A particle in a wavy disc with the harmonics 2, 3 and 6

A hard wall follows (ρ cos t, ρ sin t), with ρ = 1 − 0.2 cos 2t + 0.05 cos 3t + 0.02 cos 6t. Bound the lowest eigenvalue λ of the continuum −∇² inside.

Bounds, including those on the sums u and v, are rounded outwards (lower ones down, upper ones up). Percentages come from the printed bounds.

The area is 1.02145π, so Faber–Krahn gives λ ≥ 5.661. In polar coordinates, these two sums solve −∇²ψ = k²ψ exactly, for k = 2.44 and 2.52:

u = J₀(2.44r) + 0.07 J₁(2.44r) cos θ − 0.6 J₂(2.44r) cos 2θ + 0.34 J₃(2.44r) cos 3θ − 0.43 J₄(2.44r) cos 4θ + 1.1 J₅(2.44r) cos 5θ + J₆(2.44r) cos 6θ
v = J₀(2.52r) + 0.03 J₁(2.52r) cos θ − 0.61 J₂(2.52r) cos 2θ + 0.27 J₃(2.52r) cos 3θ − 0.39 J₄(2.52r) cos 4θ + 0.75 J₅(2.52r) cos 5θ + 0.51 J₆(2.52r) cos 6θ

Along the part of the wall that symmetry doesn't repeat, with each term rounded to three decimals and left out if that gives zero:

t | r | u on the wall | v on the wall
0° | 0.870 | 0.154 + 0.040 − 0.228 + 0.051 − 0.018 + 0.010 + 0.002 = 0.011 | 0.115 + 0.017 − 0.240 + 0.043 − 0.018 + 0.008 + 0.001 = −0.074
15° | 0.862 | 0.165 + 0.038 − 0.195 + 0.035 − 0.009 + 0.003 = 0.037 | 0.126 + 0.016 − 0.206 + 0.030 − 0.009 + 0.002 = −0.041
30° | 0.880 | 0.140 + 0.034 − 0.115 + 0.009 − 0.009 − 0.002 = 0.057 | 0.101 + 0.014 − 0.122 + 0.010 − 0.007 − 0.001 = −0.005
45° | 0.965 | 0.027 + 0.026 − 0.046 + 0.026 − 0.012 = 0.021 | −0.013 + 0.011 − 0.039 + 0.026 − 0.009 = −0.024
60° | 1.070 | −0.102 + 0.016 + 0.138 − 0.081 + 0.018 + 0.013 + 0.005 = 0.007 | −0.141 + 0.007 + 0.143 − 0.068 + 0.018 + 0.010 + 0.003 = −0.028
75° | 1.138 | −0.175 + 0.008 + 0.247 − 0.065 − 0.022 + 0.033 = 0.026 | −0.212 + 0.003 + 0.254 − 0.054 − 0.022 + 0.026 = −0.005
90° | 1.180 | −0.216 + 0.289 − 0.050 − 0.009 = 0.014 | −0.251 + 0.296 − 0.050 − 0.006 = −0.011
105° | 1.209 | −0.242 − 0.006 + 0.252 + 0.072 − 0.027 − 0.043 = 0.006 | −0.275 − 0.002 + 0.257 + 0.061 − 0.027 − 0.033 = −0.019
120° | 1.170 | −0.207 − 0.014 + 0.144 + 0.096 + 0.024 − 0.019 + 0.009 = 0.033 | −0.242 − 0.005 + 0.148 + 0.081 + 0.024 − 0.015 + 0.005 = −0.004
135° | 1.035 | −0.061 − 0.024 + 0.053 + 0.033 + 0.016 = 0.017 | −0.101 − 0.010 + 0.045 + 0.033 + 0.012 = −0.021
150° | 0.880 | 0.140 − 0.034 − 0.115 + 0.009 + 0.009 − 0.002 = 0.007 | 0.101 − 0.014 − 0.122 + 0.010 + 0.007 − 0.001 = −0.019
165° | 0.791 | 0.264 − 0.039 − 0.175 − 0.028 − 0.006 − 0.002 = 0.014 | 0.227 − 0.017 − 0.186 − 0.024 − 0.007 − 0.001 = −0.008
180° | 0.770 | 0.294 − 0.041 − 0.195 − 0.037 − 0.012 − 0.006 + 0.001 = 0.004 | 0.258 − 0.017 − 0.207 − 0.032 − 0.012 − 0.005 + 0.001 = −0.014

A fine grid with a bound on the second derivative proves u ≥ 0.0031 and v ≤ −0.0032 on the whole wall. As v(0) = 1, a nodal domain of v lies inside, so λ ≤ 2.52² = 6.3504. If u were negative somewhere inside, that nodal domain would have the level 2.44², and so by Faber–Krahn an area of at least 0.9713π. For r ≤ 0.25, |Jₘ(x)| ≤ (x/2)ᵐ/m! gives u ≥ J₀(0.61) − 0.052 > 0. The remaining area 0.95895π is too small. So u is positive, and by Barta λ ≥ 2.44² = 5.9536. Linear programs for the coefficients, which must leave a margin for the gaps in the grid, give:

highest order | lower | upper | gap/upper | time
0 | 3.95 | 9.76 | 60% | 0.2 s
1 | 4.15 | 8.65 | 52% | 0.4 s
2 | 5.28 | 6.65 | 21% | 0.3 s
4 | 5.88 | 6.36 | 7.5% | 0.3 s
7 | 6.07 | 6.24 | 2.7% | 0.5 s
11 | 6.131 | 6.184 | 0.86% | 0.7 s
17 | 6.149 | 6.167 | 0.29% | 1.2 s

The best lower bound, 6.149, beats Faber–Krahn by 8.6%.